Bounds on the lowest ²B₂ and ⁴B₂ levels of LiHe₂H⁵⁺ (60° rhombus, R = 1.25 bohr)

Three electrons move in the continuum around fixed nuclei: He(1), Li, He(2) and H go round a rhombus of side R, whose angle at He(1) is 60°, where R = 1.25. In atomic units Ĥ = h₁ + h₂ + h₃ + 1/r₁₂ + 1/r₁₃ + 1/r₂₃, with h = −∇²/2 − 2/r_He(1) − 3/r_Li − 2/r_He(2) − 1/r_H. Energies omit the nuclear repulsion, 2·2/1.25 + 3/1.25 + 2·6/1.25 + 4/2.165 ≈ 17.048. The point group is C2v, with He(1) at (0, 1.08, −0.16), Li at (0, 0, 0.47), He(2) at (0, −1.08, −0.16) and H at (0, 0, −0.78). In each of the sectors ²B₂ (transforming like y) and ⁴B₂, the levels are E₀ ≤ E₁ ≤ …, with each multiplet counted once. Enclose E₀.

Bounds are rounded outwards (lower ones and ρ down, upper ones up). Percentage gaps come from the printed numbers.

The simplest bound unites the centres. With the hydrogen-like g_A = −∇²/2 − 8/r_A, h = (1/4)g_He(1) + (3/8)g_Li + (1/4)g_He(2) + (1/8)g_H, so dropping the repulsion and filling each g's shells gives at least −72 for doublets (1s² 2s) and −48 for quartets (1s 2s 2p). The states of h below −1.6 are counted by the eigenvalues above 1 of its Birman–Schwinger kernel. Expanding that in 2024 Sturmians, with a bound on the rest, shows that eigenvalue number 29 is at most 0.963, so there are only 28: 12×a₁ + 7×b₂ + 6×b₁ + 3×a₂. Gaussian orbitals |i⟩ approximate those, and 2×b₁ + 2×b₂ + 3×a₁ + a₂ more allow for correlation. Bounds on their residuals prove h ≥ Σ eᵢ|i⟩⟨i| − 1.6(1 − P), where P projects on all 36. These are the main ones used below, with their radius about the centre of charge, their mean inverse distance from each kind of centre (which shows where they sit) and their e:

orbital | √⟨r²⟩ | ⟨1/r_He(1)⟩ | ⟨1/r_Li⟩ | ⟨1/r_H⟩ | e
1a₁ | 0.704 | 0.86 | 2.85 | 0.88 | −8.626
1b₂ | 1.17 | 1.37 | 0.91 | 0.82 | −6.026
2a₁ | 1.11 | 1.14 | 1.28 | 1.13 | −5.883
3a₁ | 1.31 | 1.01 | 0.84 | 1.22 | −4.483
1b₁ | 1.2 | 0.72 | 0.99 | 0.78 | −4.406
4a₁ | 1.7 | 0.63 | 0.87 | 0.70 | −3.533
2b₂ | 1.6 | 0.76 | 0.85 | 0.67 | −3.417
1a₂ | 1.7 | 0.69 | 0.66 | 0.62 | −3.112
3b₂ | 2.2 | 0.62 | 0.59 | 0.53 | −2.806

Without repulsion a configuration has its bare energy, the sum of its e. Bazley's projection restores part of the repulsion: by Cauchy–Schwarz, 1/r₁₂ is at least the operator that is (Q r₁₂ Q)⁻¹ on a set Q of orbital pairs and 0 elsewhere. One use of it is to split Ĥ into pairs, as half the sum of hᵢ + hⱼ + 2/rᵢⱼ. Each term is then above −13.125 (³B₂) as a triplet and −14.456 (¹A₁) as a singlet. That gives (3/4)(−13.125 − 14.456) ≥ −20.686 for doublets, which have on average 3/2 pairs of each kind, and (3/2)(−13.125) ≥ −19.688 for quartets, whose three pairs are all triplets. With the three projected repulsions kept together, a state with an electron outside P is only known to lie above the other two electrons' bound plus that electron's −1.6. That is a ceiling on the bounds, at −15.756 − 1.6 = −17.356 for doublets and −13.874 − 1.6 = −15.474 for quartets. With all pairs in Q, the sectors with the lowest bounds are:

sector | lowest configuration | bare | configurations | E₀ ≥
²B₂ | (1a₁)² 1b₂ | −8.626 − 8.626 − 6.026 = −23.278 | 3945 | −20.198
²A₁ | (1a₁)² 2a₁ | −8.626 − 8.626 − 5.883 = −23.135 | 4111 | −19.942
²B₁ | (1a₁)² 1b₁ | −8.626 − 8.626 − 4.406 = −21.658 | 3824 | −18.576
²A₂ | (1a₁)² 1a₂ | −8.626 − 8.626 − 3.112 = −20.364 | 3660 | −17.687
⁴B₂ | 1a₁ 1b₂ 2a₁ | −8.626 − 6.026 − 5.883 = −20.535 | 1815 | −18.368
⁴A₂ | 1a₁ 1b₂ 1b₁ | −8.626 − 6.026 − 4.406 = −19.058 | 1760 | −16.836
⁴A₁ | 1a₁ 2a₁ 3a₁ | −8.626 − 5.883 − 4.483 = −18.992 | 1793 | −16.803
⁴B₁ | 1a₁ 2a₁ 1b₁ | −8.626 − 5.883 − 4.406 = −18.915 | 1772 | −16.664

The next bare energies in ²B₂ are (1a₁)² 2b₂ at −20.669, 1a₁ 1b₂ 2a₁ at −20.535 and (1a₁)² 3b₂ at −20.058. The next bare energies in ⁴B₂ are 1a₁ 1b₂ 3a₁ at −19.135, 1a₁ 1b₂ 4a₁ at −18.185 and 1a₁ 2a₁ 2b₂ at −17.926. With Q limited to pairs of the lowest orbitals (51 s in all), the ceiling and the first two levels' bounds are:

orbitals | ²B₂ ceiling | E₀ ≥ | E₁ ≥ | ⁴B₂ ceiling | E₀ ≥ | E₁ ≥
2 | −17.551 | −20.488 | −19.819 | −16.110 | −19.819 | −18.419
3 | −17.495 | −20.428 | −19.313 | −15.528 | −18.508 | −18.412
4 | −17.488 | −20.406 | −19.306 | −15.520 | −18.493 | −17.454
6 | −17.467 | −20.382 | −19.285 | −15.518 | −18.484 | −17.179
9 | −17.456 | −20.353 | −18.663 | −15.508 | −18.454 | −17.105
13 | −17.447 | −20.320 | −18.208 | −15.495 | −18.427 | −17.073
28 | −17.432 | −20.292 | −18.114 | −15.487 | −18.406 | −17.035
32 | −17.407 | −20.252 | −18.091 | −15.477 | −18.386 | −16.998
36 | −17.356 | −20.198 | −18.042 | −15.474 | −18.368 | −16.989

For a normalized ψ of K symmetrized correlated Gaussians, λ = ⟨Ĥ⟩ is an upper bound and r = (Ĥ − λ)ψ is the residual. If λ < ρ ≤ E₁, then (Ĥ − E₀)(Ĥ − ρ) ≥ 0, which gives Temple's E₀ ≥ λ − ‖r‖²/(ρ − λ). Even with half its kinetic energy, h is certified to stay above −14.3. So with T the electrons' kinetic energy and any s > 0, Ĥ + c ≥ (T + s)/2 for c = 42.9 + s/2. Dividing the product by Ĥ + c discounts the residual's short wavelengths, and gives the weighted bound E₀ ≥ λ − μ(ρ + c)/(ρ − λ) for a certified μ ≥ 2⟨r|(T + s)⁻¹|r⟩. Both norms are rounded up far enough to cover the rounding of λ.

²B₂ has ρ = −18.042, s = 10 and c = 47.9:

K | λ | ‖r‖² | μ | Temple's bound | weighted bound | seconds
2 | −19.459 | 40.3 | 0.724 | −47.9 | −34.715 | 0.1
4 | −19.777 | 30.6 | 0.321 | −37.5 | −25.302 | 0.3
8 | −19.930 | 22.9 | 0.167 | −32.1 | −22.572 | 0.6
16 | −19.992 | 15.0 | 0.0808 | −27.69 | −21.230 | 2.1
32 | −20.029 | 9.67 | 0.0331 | −24.90 | −20.527 | 6.5
64 | −20.042 | 6.11 | 0.00981 | −23.10 | −20.189 | 21
128 | −20.0461 | 3.19 | 0.00275 | −21.64 | −20.0871 | 85

In the last row ρ − λ = 2.0041, so the weighted bound subtracts 0.00275·29.858/2.0041 ≤ 0.0410.

⁴B₂ has ρ = −16.989, s = 10 and c = 47.9:

K | λ | ‖r‖² | μ | Temple's bound | weighted bound | seconds
2 | −17.729 | 38.1 | 0.731 | −69.3 | −48.265 | 0.2
4 | −18.095 | 28.7 | 0.285 | −44.1 | −26.061 | 0.5
8 | −18.210 | 19.8 | 0.132 | −34.5 | −21.552 | 1.1
16 | −18.285 | 13.4 | 0.0575 | −28.7 | −19.657 | 2.8
32 | −18.310 | 8.68 | 0.0185 | −24.89 | −18.743 | 7.7
64 | −18.318 | 4.80 | 0.00572 | −21.93 | −18.452 | 24
128 | −18.3205 | 2.63 | 0.00141 | −20.30 | −18.3533 | 98

In the last row ρ − λ = 1.3315, so the weighted bound subtracts 0.00141·30.911/1.3315 ≤ 0.0328.

Here are the lower bounds together. In brackets is each one's gap to the best upper bound, relative to the ionization energy (the ion's ground energy, from a separate trial function, less this level's upper bound: −15.644 + 20.046 = 4.402 for ²B₂) and the mean electron repulsion (2.129 for ⁴B₂).

method | ²B₂ | ⁴B₂
united centres | −72 (1180%) | −48 (1394%)
bare | −23.278 (73%) | −20.535 (104%)
pairs | −20.686 (15%) | −19.688 (64%)
Bazley, 36 orbitals | −20.198 (3.5%) | −18.368 (2.2%)
Temple | −21.64 (36%) | −20.30 (93%)
weighted | −20.0871 (0.93%) | −18.3533 (1.5%)
E₀ ∈ | [−20.0871, −20.0461] | [−18.3533, −18.3205]

⁴B₂ − ²B₂ is in [1.6928, 1.7666], and the first row whose bound on ⁴B₂ proves that order is "pairs". Adding at least 17.047 for the centres puts ²B₂ above −3.041, at least 6.181 above separated ground-state Li⁺ + He⁺ + He²⁺ + H⁺ (at most −(3 − 5/16)² − 2 ≤ −9.222, by a screened 1s² trial function). Adding at least 17.047 for the centres puts ⁴B₂ above −1.307, at least 7.193 above separated ground-state Li²⁺ + He⁺ + He⁺ + H⁺ (−9/2 − 2 − 2 = −8.5). The lowest doublet is ²B₂, as the same methods give ²A₁ ≥ −19.942, ²B₁ ≥ −18.576 and ²A₂ ≥ −17.687. The lowest quartet is ⁴B₂, as the same methods give ⁴A₂ ≥ −16.836, ⁴A₁ ≥ −16.803 and ⁴B₁ ≥ −16.664. The last trial functions have these means, which are not bounds (Σ runs over the electrons or their pairs, and equivalent centres are averaged):

state | kinetic energy | r₁₂ | Σ1/rᵢⱼ | Σ1/r_He(1) | Σ1/r_Li | Σ1/r_H
²B₂ | 9.485 | 1.32 | 2.953 | 3.151 | 5.759 | 2.601
⁴B₂ | 10.390 | 1.62 | 2.129 | 3.391 | 4.857 | 2.703